Three spinless fermions in a quartic double well, in one dimension

Three spinless fermions (ħ = m = 1) move in the continuum on the whole line, in the potential v(x) = 0.1x⁴ − 0.6x² + 0.2x. They have the softened dipolar repulsion w(r) = 0.5/(r² + 0.5625)^(3/2). E is the lowest level, and E′ the second level.

Bounds, including those on v, orbital energies and Onsager's cost, are rounded outwards (lower ones down, upper ones up). Tabulated gaps come from the printed numbers.

Cutting the line at ±5 with Neumann conditions can only lower E, and v ≥ 46.500 outside. With one, two or three particles out there, their repulsion dropped and the rest bounded as below, the energy is at least −0.437 + 46.500 = 46.063, −0.522 + 2 × 46.500 = 92.478 or 3 × 46.500 = 139.500. So a lower bound for |x| < 5 holds on the whole line, up to 46.063.

Inside the cuts, orbitals 1 to 5 have energies of at least −0.522, 0.035, 0.742, 1.630, 2.688. Dropping w gives E ≥ −0.522 + 0.035 + 0.742 = 0.255.

Onsager: w is positive definite, so the three particles with countercharges 0.8, 0.7 and 0.7 at −2, −0.25 and 1.75 have energy ≥ 0, self-terms included. In place of their repulsion, v gains 0.8w(|x + 2|) + 0.7w(|x + 0.25|) + 0.7w(|x − 1.75|), at a cost of ½(3 + 0.8² + 0.7² + 0.7²)w(0) + 0.56w(1.75) + 0.49w(2) + 0.56w(3.75) ≤ 2.809. The new levels inside the cuts give E ≥ 0.190 + 0.645 + 1.445 − 2.809 = −0.529, worse than dropping w.

A preliminary trial state gives E ≤ 0.56. Bazley's inequality w ≥ P[P(w + c)⁻¹P]⁻¹P − c holds for any projection P and shift c > 0. If P keeps the orbital products with energy under the cutoff 0.56 + 3c, all others stay at or above 0.56, and a finite matrix gives the bound. Projected singly, the pairs in the orbitals (1,2,3), even or odd under exchange, would trade means for harmonic means:
pair | number | ⟨w⟩ | 1/⟨1/(w + 0.3)⟩ − 0.3
(1,2) odd | 1 | 0.115 − 0.061 ≈ 0.054 | 0.041
(1,3) odd | 1 | 0.290 − 0.144 ≈ 0.146 | 0.101
(2,3) odd | 1 | 0.252 − 0.143 ≈ 0.109 | 0.075
First order is about 0.255 + 0.054 + 0.146 + 0.109 ≈ 0.564. The cutoff 1.46 keeps two states and gives 0.491. The best trial state's main configurations in the first eight orbitals have these uncertified weights.
orbitals | energy | in that matrix's lowest state | in the best trial state
(1,2,3) | −0.522 + 0.035 + 0.742 = 0.255 | 0.9995 | 0.9947
(1,3,4) | −0.522 + 0.742 + 1.630 = 1.850 | left out | 0.0023
(2,3,4) | 0.035 + 0.742 + 1.630 = 2.407 | left out | 0.0008
(1,2,4) | −0.522 + 0.035 + 1.630 = 1.143 | 0.0005 | 0.0007
(2,3,5) | 0.035 + 0.742 + 2.688 = 3.465 | left out | 0.0004
(1,4,5) | −0.522 + 1.630 + 2.688 = 3.796 | left out | 0.0003
(1,2,5) | −0.522 + 0.035 + 2.688 = 2.201 | left out | 0.0002
all others | – | under 0.0005 | 0.0006

Rayleigh–Ritz with walls at ±5 gives upper bounds, and gaps are relative to w's effect, 0.296.
c | cutoff | Neumann states | lower | upper | gap | time
0.3 | 1.46 | 2 | 0.491 | 0.564 | 25% | 20 ms
0.7 | 2.66 | 5 | 0.524 | 0.558 | 11% | 30 ms
1.5 | 5.06 | 14 | 0.543 | 0.555 | 4.1% | 30 ms
3 | 9.56 | 45 | 0.5499 | 0.5520 | 0.71% | 30 ms
7 | 21.56 | 224 | 0.55135 | 0.55149 | 0.047% | 60 ms
15 | 45.56 | 1059 | 0.5514456 | 0.5514552 | 0.0032% | 0.57 s
At the fixed cutoff 21.56, c = 0.35 gives 0.55022, c = 3.5 gives 0.55123, c = 7 gives 0.55135 and c = 7.7 gives only the omitted states' 21.56 − 3 × 7.7 = −1.54. Altogether 0.5514456 ≤ E ≤ 0.5514552. Even without w, the enclosures of the orbital energies would leave a gap of 5.0×10⁻⁶.

The same method encloses the other states.
state | bound without w (inside the cuts) | main orbitals and weight | lower | upper | minus E
second level | 1.143 | (1,2,4), 99% | 1.479158 | 1.479170 | [0.9277028, 0.9277244]
third level | 1.850 | (1,3,4), 98% | 2.252667 | 2.252682 | [1.7012118, 1.7012364]

Other repulsions give:
w | E | E′ − E
0.05/(r² + 0.5625)^(3/2) | [0.28666, 0.28667] | [0.89291, 0.89294]
0.125/(r² + 0.5625)^(3/2) | [0.33220, 0.33221] | [0.89890, 0.89893]
0.25/(r² + 0.5625)^(3/2) | [0.40680, 0.40682] | [0.90868, 0.90873]
0.75/(r² + 0.5625)^(3/2) | [0.69039, 0.69045] | [0.94597, 0.94613]